The order of the low levels of BHeH⁶⁺ (line with spacings R and 2R, R = 1 bohr)

Two electrons move in the continuum around fixed nuclei: He, B and H lie on a line in that order, with spacings R and 2R, where R = 1. In atomic units Ĥ = h₁ + h₂ + 1/r₁₂, with h = −∇²/2 − 2/r_He − 5/r_B − 1/r_H. Energies omit the nuclear repulsion, 10/1 + 5/2 + 2/3 ≈ 13.167. The point group is C∞v, of whose rotations about the z axis only multiples of 45° are used to sort the states. Levels are numbered 1¹Σ⁺, 2¹Σ⁺, … in each sector. How much of their order can be proved?

Bounds are rounded outwards (lower ones down, upper ones up). Gaps come from the printed numbers.

The states of h below −2.58 are counted by the eigenvalues above 1 of its Birman–Schwinger kernel. Expanding that in 1518 Sturmians, with a bound on the rest, shows that eigenvalue number 15 is at most 0.943, so there are only 14: 6×σ + 3×π + δ. Gaussian orbitals |i⟩ approximate those, and 6×σ + 3×π + δ more allow for correlation. Bounds on their residuals prove h ≥ Σ eᵢ|i⟩⟨i| − 2.58(1 − P), where P projects on all 28. These are the main ones used below, with their radius about the centre of charge, their mean inverse distance from each kind of centre (which shows where they sit) and their e:

orbital | √⟨r²⟩ | ⟨1/r_He⟩ | ⟨1/r_B⟩ | ⟨1/r_H⟩ | e
1σ | 0.348 | 1.02 | 4.99 | 0.50 | −15.017
2σ | 1.03 | 2.31 | 1.31 | 0.37 | −7.019
1π | 0.988 | 0.90 | 1.35 | 0.45 | −5.280
3σ | 1.17 | 0.62 | 1.31 | 0.68 | −4.997
4σ | 1.4 | 1.08 | 0.95 | 0.56 | −3.688

Without repulsion a configuration has its bare energy, the sum of its e. A state with an electron outside P is only known to lie above −15.017 − 2.58 = −17.597, a ceiling on every bound from these orbitals. Bazley's projection restores part of the repulsion: by Cauchy–Schwarz, 1/r₁₂ is at least the operator that is (Q r₁₂ Q)⁻¹ on a set Q of configurations and 0 elsewhere, so that replacement lowers every level. Here Q holds all 784 products, and the true Ĥ in the same space gives upper bounds (19 s). Each gap is relative to the level's distance below the one-electron ion at −15.015.

level | leading configuration (uncertified) | its bare energy | lower | upper | gap
1¹Σ⁺ | (1σ)² 98% | −15.017 − 15.017 = −30.034 | −27.299 | −27.063 | 2.0%
1³Σ⁺ | 1σ 2σ 99% | −15.017 − 7.019 = −22.036 | −20.964 | −20.950 | 0.24%
2¹Σ⁺ | 1σ 2σ 98% | −15.017 − 7.019 = −22.036 | −20.821 | −20.775 | 0.80%
1³Π | 1σ 1π 98% | −15.017 − 5.280 = −20.297 | −19.162 | −19.142 | 0.48%
1¹Π | 1σ 1π 96% | −15.017 − 5.280 = −20.297 | −19.049 | −19.006 | 1.1%
2³Σ⁺ | 1σ 3σ 97% | −15.017 − 4.997 = −20.014 | −19.036 | −19.024 | 0.30%
3¹Σ⁺ | 1σ 3σ 94% | −15.017 − 4.997 = −20.014 | −18.914 | −18.872 | 1.1%
3³Σ⁺ | 1σ 4σ 88% | −15.017 − 3.688 = −18.705 | −17.926 | −17.895 | 1.1%
4¹Σ⁺ | 1σ 4σ 81% | −15.017 − 3.688 = −18.705 | −17.903 | −17.864 | 1.4%

The same calculation puts every other level at −17.620 or above, so exactly 4·1 + 1·2 + 3·3 + 1·6 = 21 states lie lower, counting each level's spin and spatial degeneracy. The proved order is 1¹Σ⁺ < 1³Σ⁺ < 2¹Σ⁺ < 1³Π < {1¹Π, 2³Σ⁺} < 3¹Σ⁺ < {3³Σ⁺, 4¹Σ⁺}, with overlapping enclosures in braces.

Separate Temple–Lehmann bounds with correlated Gaussians narrow 1¹Σ⁺ to [−27.0737302, −27.0736992], 1³Σ⁺ to [−20.951476, −20.951341], 2¹Σ⁺ to [−20.77913, −20.77878] and 1³Π to [−19.146615, −19.145843].

Where one configuration makes up at least half of both a triplet and a singlet of the same symmetry, the best of these enclosures test Hund's rule. The means are those of the pure configuration in each spin:

configuration | levels | ⟨r₁₂⟩ | ⟨1/r₁₂⟩ | singlet − triplet | lower level
1σ 2σ | 1³Σ⁺, 2¹Σ⁺ | 1.03, 0.985 | 1.11, 1.32 | [0.172211, 0.172696] | triplet
1σ 1π | 1³Π, 1¹Π | 0.992, 0.930 | 1.21, 1.41 | [0.096843, 0.140615] | triplet
1σ 3σ | 2³Σ⁺, 3¹Σ⁺ | 1.15, 1.12 | 1.04, 1.26 | [0.110, 0.164] | triplet
1σ 4σ | 3³Σ⁺, 4¹Σ⁺ | 1.38, 1.37 | 0.868, 0.942 | [−0.008, 0.062] | undecided